Power iteration with two-sided bounds for Rydberg atoms with blockade on a strip of three triangles

The bonds ⟨ij⟩ are 1–2, 1–3, 2–3, 2–4, 3–4, 3–5, 4–5. Each atom is 0 or 1 (excited, at energy δ), and bonded atoms are never both excited. Each allowed flip has amplitude −g. Enclose the lowest eigenvalue E₀ for
  (a) g = 3; δ = 2
  (b) g = 1; δ = 4
  (c) g = 1 on sites 2, 4 and 2 elsewhere; δ = 1

Bounds are rounded outwards (lower ones down, upper ones up). Percentages come from the rounded numbers as printed.

(a) No off-diagonal element is positive, so by Perron–Frobenius some ground state is nonnegative and has every symmetry. Up to the site permutation (1 5)(2 4), the amplitudes (with their weights) are ψ₁ on 00000 (1), ψ₂ on 10000 (2), ψ₃ on 01000 (2), ψ₄ on 00100 (1), ψ₅ on 10010 (2), ψ₆ on 10001 (1). The weight w counts the configurations that share an amplitude. H is symmetric for the squared norm Σ wψ², and ⟨H⟩ = Σ wψ(Hψ)/Σ wψ². On the amplitudes, H acts as
  (Hψ)₁ = −6ψ₂ − 6ψ₃ − 3ψ₄
  (Hψ)₂ = −3ψ₁ + 2ψ₂ − 3ψ₅ − 3ψ₆
  (Hψ)₃ = −3ψ₁ + 2ψ₃ − 3ψ₅
  (Hψ)₄ = −3ψ₁ + 2ψ₄
  (Hψ)₅ = −3ψ₂ − 3ψ₃ + 4ψ₅
  (Hψ)₆ = −6ψ₂ + 4ψ₆

For any positive ψ, E₀ lies between the least and the greatest ratio Hψ/ψ (Collatz–Wielandt), taken entry by entry. A well-chosen constant minus H amplifies the ground state. Apply 4 − H repeatedly, removing common factors. Each row gives valid bounds, rounded outwards, with the first entry that sets each, and the best are kept:
ψ | Hψ | least ratio | greatest ratio
(1, 1, 1, 1, 1, 1) | (−15, −7, −4, −1, −2, −2) | −15.0000 (ψ₁) | −1.0000 (ψ₄)
(19, 11, 8, 5, 6, 6) | (−129, −71, −59, −47, −33, −42) | −9.4000 (ψ₄) | −5.5000 (ψ₅)
(205, 115, 91, 67, 57, 66) | (−1437, −754, −604, −481, −390, −426) | −7.1792 (ψ₄) | −6.4545 (ψ₆)
The last ψ has ⟨H⟩ = −682736/100380 ≤ −6.8015.

Hence −7.1792 ≤ E₀ ≤ −6.8015, a gap of 5.6% of the trial energy's depth below the best unsymmetrized configuration (at 0). Numerically (uncertified) E₀ ≈ −6.8075, so the lower bound has 98% of the slack.

(b) Now
  (Hψ)₁ = −2ψ₂ − 2ψ₃ − ψ₄
  (Hψ)₂ = −ψ₁ + 4ψ₂ − ψ₅ − ψ₆
  (Hψ)₃ = −ψ₁ + 4ψ₃ − ψ₅
  (Hψ)₄ = −ψ₁ + 4ψ₄
  (Hψ)₅ = −ψ₂ − ψ₃ + 8ψ₅
  (Hψ)₆ = −2ψ₂ + 8ψ₆

Apply 7 − H repeatedly:
ψ | Hψ | least ratio | greatest ratio
(1, 1, 1, 1, 1, 1) | (−5, 1, 2, 3, 6, 6) | −5.0000 (ψ₁) | 6.0000 (ψ₅)
(12, 6, 5, 4, 1, 1) | (−26, 10, 7, 4, −3, −4) | −4.0000 (ψ₆) | 1.6667 (ψ₂)
(110, 32, 28, 24, 10, 11) | (−144, −3, −8, −14, 20, 24) | −1.3091 (ψ₁) | 2.1819 (ψ₆)
(914, 227, 204, 182, 50, 53) | (−1044, −109, −148, −186, −31, −30) | −1.1423 (ψ₁) | −0.4801 (ψ₂)
The last ψ has ⟨H⟩ = −1102628/1062619 ≤ −1.0376.

Hence −1.1423 ≤ E₀ ≤ −1.0376, a gap of 10% of the trial energy's depth below the best unsymmetrized configuration (at 0). Numerically E₀ ≈ −1.0469, so the lower bound has 91% of the slack.

(c) Now
  (Hψ)₁ = −4ψ₂ − 2ψ₃ − 2ψ₄
  (Hψ)₂ = −2ψ₁ + ψ₂ − ψ₅ − 2ψ₆
  (Hψ)₃ = −ψ₁ + ψ₃ − 2ψ₅
  (Hψ)₄ = −2ψ₁ + ψ₄
  (Hψ)₅ = −ψ₂ − 2ψ₃ + 2ψ₅
  (Hψ)₆ = −4ψ₂ + 2ψ₆

Apply 2 − H repeatedly:
ψ | Hψ | least ratio | greatest ratio
(1, 1, 1, 1, 1, 1) | (−8, −4, −2, −1, −1, −2) | −8.0000 (ψ₁) | −1.0000 (ψ₄)
(10, 6, 4, 3, 3, 4) | (−38, −25, −12, −17, −8, −16) | −5.6667 (ψ₄) | −2.6666 (ψ₅)
(58, 37, 20, 23, 14, 24) | (−234, −141, −66, −93, −49, −100) | −4.1667 (ψ₆) | −3.3000 (ψ₃)
(350, 215, 106, 139, 77, 148) | (−1350, −858, −398, −561, −273, −564) | −4.0360 (ψ₄) | −3.5454 (ψ₅)
The last ψ has ⟨H⟩ = −1129309/290505 ≤ −3.8873.

Hence −4.0360 ≤ E₀ ≤ −3.8873, a gap of 3.8% of the trial energy's depth below the best unsymmetrized configuration (at 0). Numerically E₀ ≈ −3.8897, so the lower bound has 98% of the slack.